Quantum Max Cut on a bipartite graph with 11 vertices and 21 edges

On 11 qubits, hᵢⱼ = (1 − SWAPᵢⱼ)/2 projects on a singlet. Bound the top eigenvalue λ of Σ hᵢⱼ over the 21 edges 1–2, 1–6, 1–10, 2–3, 2–11, 3–4, 3–6, 3–10, 4–5, 4–9, 5–6, 5–10, 6–7, 6–9, 6–11, 7–8, 7–10, 8–9, 8–11, 9–10, 10–11.

Bounds are rounded outwards (lower ones down, upper ones up). Percentages come from the printed bounds, and the share of λ that the cut achieves is rounded down.

Any state's score bounds λ from below. A maximum cut, {1,3,5,7,9,11} | {2,4,6,8,10}, takes every edge, and scores 21/2 as a product state. Singlets on the matching 2–11, 3–10, 4–9, 5–6, 7–8 leave 1/4 on the other edges, and score 5 + 16/4 = 9.

From above, a star of d edges has Σh ≤ (d+1)/2, so the positive parts of 2⟨h⟩ − 1 form a fractional matching. Its dual, yᵢ + yⱼ ≥ 1 with y = 1 on {2,4,6,8,10} (0 elsewhere), gives λ ≤ (21 + 5)/2 = 13.

Squares of Hermitian operators are nonnegative, and expand by h² = h and {hᵢⱼ, hᵢₖ} = (hᵢⱼ + hᵢₖ − hⱼₖ)/2. Images are under the 12 symmetries generated by (1 5)(2 4)(9 11), (6 10) and (1 5 7)(2 4 8)(3 9 11).
  (2 − (h₁,₂ + h₂,₃ + h₂,₁₁))² = 4 − 2(h₁,₂ + h₂,₃ + h₂,₁₁) − 0.5(h₁,₃ + h₁,₁₁ + h₃,₁₁), weight 7, 3 images
  (7 − 2(h₁,₆ + h₃,₆ + h₅,₆ + h₆,₇ + h₆,₉ + h₆,₁₁))² ≤ 49 − 14(h₁,₆ + h₃,₆ + h₅,₆ + h₆,₇ + h₆,₉ + h₆,₁₁) (non-edges dropped), weight 1, 2 images
The weighted sum is ≥ 0, with constant 3×7×4 + 2×49 = 182. Dropping non-edges, each coefficient of −h should reach 14:
  1–2, 4–5, 7–8: 7×2 = 14
  1–6, 1–10, 5–6, 5–10, 6–7, 7–10: 14
  2–3, 2–11, 3–4, 4–9, 8–9, 8–11: 7×2 = 14
  3–6, 3–10, 6–9, 6–11, 9–10, 10–11: 14
So λ ≤ 182/14 = 13.

Diagonalization certifies 12.68291 ≤ λ ≤ 12.68292. Measured from the lower end, the stars are 2.5% off and these squares 2.5%. At level k of a hierarchy, a semidefinite program finds the best sum of squares of degree-k polynomials in Paulis or swaps:
  Pauli level 1 (13 moments): λ ≤ 21.0001, 66% off
  swap level 1 (151 moments): λ ≤ 12.7180, 0.28% off
  Pauli level 2 (151 moments, 0.1 s): λ ≤ 12.6985, 0.12% off
  swap level 1 plus products of two edges (633 moments, 2 s): λ ≤ 12.68293, <0.001% off

Uncertified ⟨h⟩ at swap level 1 (in brackets, the top eigenstate), for one edge of each symmetry class: 0.69 (0.69) on 1–2, 0.58 (0.58) on 1–6, 0.63 (0.62) on 2–3, 0.57 (0.57) on 3–6.

Total spin 11/2 scores 0. For each lower total spin S, the top eigenvalue, and its bound from swap level 1 with ⟨hS²⟩ = S(S+1)⟨h⟩ imposed:
  S = 9/2, irrep [10,1], dimension 11 − 1 = 10: x/2 ≈ 4.377, where x³ − 16x² + 76x − 110 = 0; bound 4.377
  S = 7/2, irrep [9,2], dimension 55 − 11 = 44: 7.716; bound 7.762
  S = 5/2, irrep [8,3], dimension 165 − 55 = 110: 10.017; bound 10.149
  S = 3/2, irrep [7,4], dimension 330 − 165 = 165: 11.677; bound 11.810
  S = 1/2, irrep [6,5], dimension 462 − 330 = 132: 12.683; bound 12.709
Only S = 1/2 has a bound reaching λ.

By the printed squares alone, the cut achieves 10.5/13 ≥ 80.7% of λ.